Grand potential of free fermions on the triangular lattice with third neighbours at T = 1

The infinite triangular lattice with third neighbours has a site at each integer (r₁,r₂). Bonds join sites that differ by (1,0), (0,1), (2,0), (1,−1), (0,2) or (2,−2). Spinless fermions hop with the one-particle matrix h, whose elements are −1 on every bond, at zero chemical potential. With Boltzmann's constant 1, bound W = −T ln 2 − Ω, where Ω is the grand potential per site.

Bounds are rounded outwards (lower ones down, upper ones up), and the gaps between them come from the printed numbers.

Over h's eigenvalues ε, Ω = ⟨ε⟩/2 − T⟨ln 2cosh(ε/2T)⟩. So W is the mean of g(x) = ln cosh((1/2)√x) over the spectrum of x = h². As a sum of T ln(1 + x/ν²) over Matsubara frequencies ν, g has derivatives of alternating sign. The largest absolute row sum of h is 12, so x ≤ 144.

Summing the squares in a row of hᵏ gives the diagonal of h²ᵏ.
h²: 12×1² = 12; h⁴: 12² + 6×6² + 6×4² + 6×3² + 24×2² + 6×1² = 612; h⁶: 6×57² + 6×45² + 42² + 6×30² + 12×27² + 6×16² + 12×15² + 6×12² + 6×9² + 12×6² + 30×3² + 6×1² = 53850.

For k = 0, 1, …, the moments mₖ = ⟨xᵏ⟩ begin 1, 12, 612, 53850, 5738628, 662280192, 79785498474, 9882502288230. The means of (144 − x)xᵏ begin 132, 1116, 34278, 2015772, 164082240, 15582849174.

A Gauss, Radau or Lobatto rule replaces the spectrum by a few weighted nodes with the same moments up to order K, fixing none, one or both ends of x's range as nodes. The others are the roots of a polynomial that is orthogonal under the weight which vanishes at those ends. The rule integrates a Hermite interpolant of g, whose remainder has one sign, so rules with a node at 0 give lower bounds and the others upper bounds.
K = 1: Lobatto gives (11/12) g(0) + (1/12) g(144), so W ≥ 0.442.
   Gauss gives g(12), so W ≤ 1.070.
K = 2: Radau gives (13/17) g(0) + (4/17) g(51), so W ≥ 0.677.
   Radau gives (484/497) g(93/11) + (13/497) g(144) ≈ 0.793 + 0.139, so W ≤ 0.932.
K = 3: Lobatto gives 0.6643 g(0) + 0.32073 g(5713/186) + 0.01492 g(144) ≈ 0 + 0.6677 + 0.0792, so W ≥ 0.746.
   Gauss, from the roots of 78x² − 7751x + 45276, gives 0.9336 g(6.232) + 0.06637 g(93.14) ≈ 0.5921 + 0.2743, so W ≤ 0.867.
K = 4: Radau, from the roots of 7546x² − 997426x + 17006051, gives 0.5677 g(0) + 0.3963 g(20.11) + 0.03597 g(112.1) ≈ 0 + 0.618 + 0.165, so W ≥ 0.783.
   Radau, from the roots of 91090x² − 6328546x + 29850563, gives 0.8963 g(5.090) + 0.09409 g(64.39) + 0.009584 g(144) ≈ 0.4791 + 0.3123 + 0.0509, so W ≤ 0.843.

Gaps are relative to the last row's midpoint, W ≈ 0.811, and some odd K are skipped.
K | W ≥ | W ≤ | gap/W
5 | 0.796 | 0.826 | 3.7%
6 | 0.803 | 0.819 | 2.0%
7 | 0.8063 | 0.8147 | 1.0%
8 | 0.8084 | 0.8130 | 0.57%
10 | 0.8099 | 0.8113 | 0.17%
12 | 0.81038 | 0.81080 | 0.052%
14 | 0.81053 | 0.81066 | 0.016%
16 | 0.810576 | 0.810617 | 0.0051%
18 | 0.810589 | 0.810603 | 0.0017%
20 | 0.8105939 | 0.8105982 | 0.00053%
These rules and 20 exact moments took 0.2 s. The high-temperature series begins 3/2 − 51/16 + 1795/96 − 1161389/7680 ≈ −134.2, with growing terms. At K = 8, knowing only x ≤ 288 gives W ≤ 0.8140, and having no ceiling W ≤ 0.8147, which multiply the gap by 1.2 and 1.4.

Now reverse the hopping's sign on the (1,0) bonds.
h²: 12×1² = 12; h⁴: 12² + 6×3² + 30×2² + 6×1² = 324; h⁶: 6×33² + 6×21² + 18² + 6×12² + 6×9² + 18×6² + 6×4² + 54×3² + 6×1² = 12090.
The moments become 1, 12, 324, 12090, 544068, 27179712, …, first differing at m₂. With the same K for both models, it takes K = 4 to prove that this lowers Ω, by W ≥ 0.898 against the old bound, W ≤ 0.843.